A ±J spin glass on the square lattice, repeating every 20 sites

The infinite square lattice consists of the integer points (x, y), with metric R² = x² + y². Spins σ = ±1 have H = −Σ J σσ′, with bonds on the pairs at R² = 1. The couplings have periods (5,0) and (0,4). Counting x from 0 along each row, the rows y = 0 to 3 of a cell are abcde, fghij, klmno, pqrst. Two letters name a bond, which may cross into the next cell. Unless listed, J = 1.

Sample 1: J = −1 on bg, de, gh, hm, lq.
Sample 2: J = −1 on bc, bq, cd, ej, fg, fk, kl, ko, kp, lm, mn, mr, no, ot.
Sample 3: J = −1 on gl, kp, no.
Sample 4: J = −1 on cr, et, fj, gh, ko.

Bound each sample's ground-state energy per cell, E₀, over all configurations of the infinite lattice.

Per cell, E = −S + 2W, where S is the sum of the strengths |J|, and W is that sum over the broken (positive) terms. A loop with a negative product of J is frustrated: it must break a bond. If such loops are weighted so that those through each term add to at most its strength, their total weight is at most W. Those tried here repeat no letter, and loops must close in the infinite lattice.

Sample 1 has S = 40. Its shortest candidates have 4 terms (abgf, deji, dets, hinm, klqp, lmrq), and the best weights give W ≥ 4. Breaking ab, de, hi, lq in every cell would pay for these, but gives afgbqp no break. Allowing up to 6, 8 terms (26, 108 candidates) gives 14/3, 5.
The certificate puts weight 1 on dets, hinm, lmrq, afklgbqp, abchgfje. So E₀ ≥ −40 + 2·5 = −30.
Setting σ = +1 on the whole cell breaks bg, de, gh, hm, lq, so W = 5 and E₀ = −30. The shortest loops proved 80% of W. A ground state can break terms with spare strength only at zero density, and here these are cd, cr, di, ij, jo, ko, kp, no, ns, ot, pt, rs.

Sample 2 has S = 40. Its shortest candidates have 4 terms (abgf, abqp, aejf, bchg, cdih, cdsr, deji, fglk, ghml, hinm, ijon, kotp), and the best weights give W ≥ 7.
The certificate puts weight 1 on abqp, aejf, bchg, cdsr, fglk, hinm, kotp. So E₀ ≥ −40 + 2·7 = −26.
Setting σ = −1 only on b, g, k, l, n, p, q, r, s, t, and reversing all spins with each step of (0,4), breaks ab, cd, ej, gh, in, kl, kp, so W = 7 and E₀ = −26. Strength is spare on de, di, et, ij, jo, lm, lq, mr, no, ns, qr, st.

Sample 3 has S = 40. Its shortest candidates have 4 terms (fglk, ghml, ijon, klqp, kotp, nots), and the best weights give W ≥ 3.
The certificate puts weight 1 on ghml, ijon, kotp. So E₀ ≥ −40 + 2·3 = −34.
Setting σ = +1 on the whole cell breaks gl, kp, no, so W = 3 and E₀ = −34.

Sample 4 has S = 40. Its shortest candidates have 4 terms (aejf, aetp, bchg, bcrq, cdsr, dets, ghml, kotp), and the best weights give W ≥ 5.
The certificate puts weight 1 on aejf, bcrq, dets, ghml, kotp. So E₀ ≥ −40 + 2·5 = −30.
Setting σ = +1 on the whole cell breaks cr, et, fj, gh, ko, so W = 5 and E₀ = −30. Strength is spare on ab, ap, bg, cd, ch, di, fg, fk, hi, ij, in, jo, kl, lq, mn, mr, no, ns, pq, rs.

All this took 0.3 s, with the cell's loops already listed.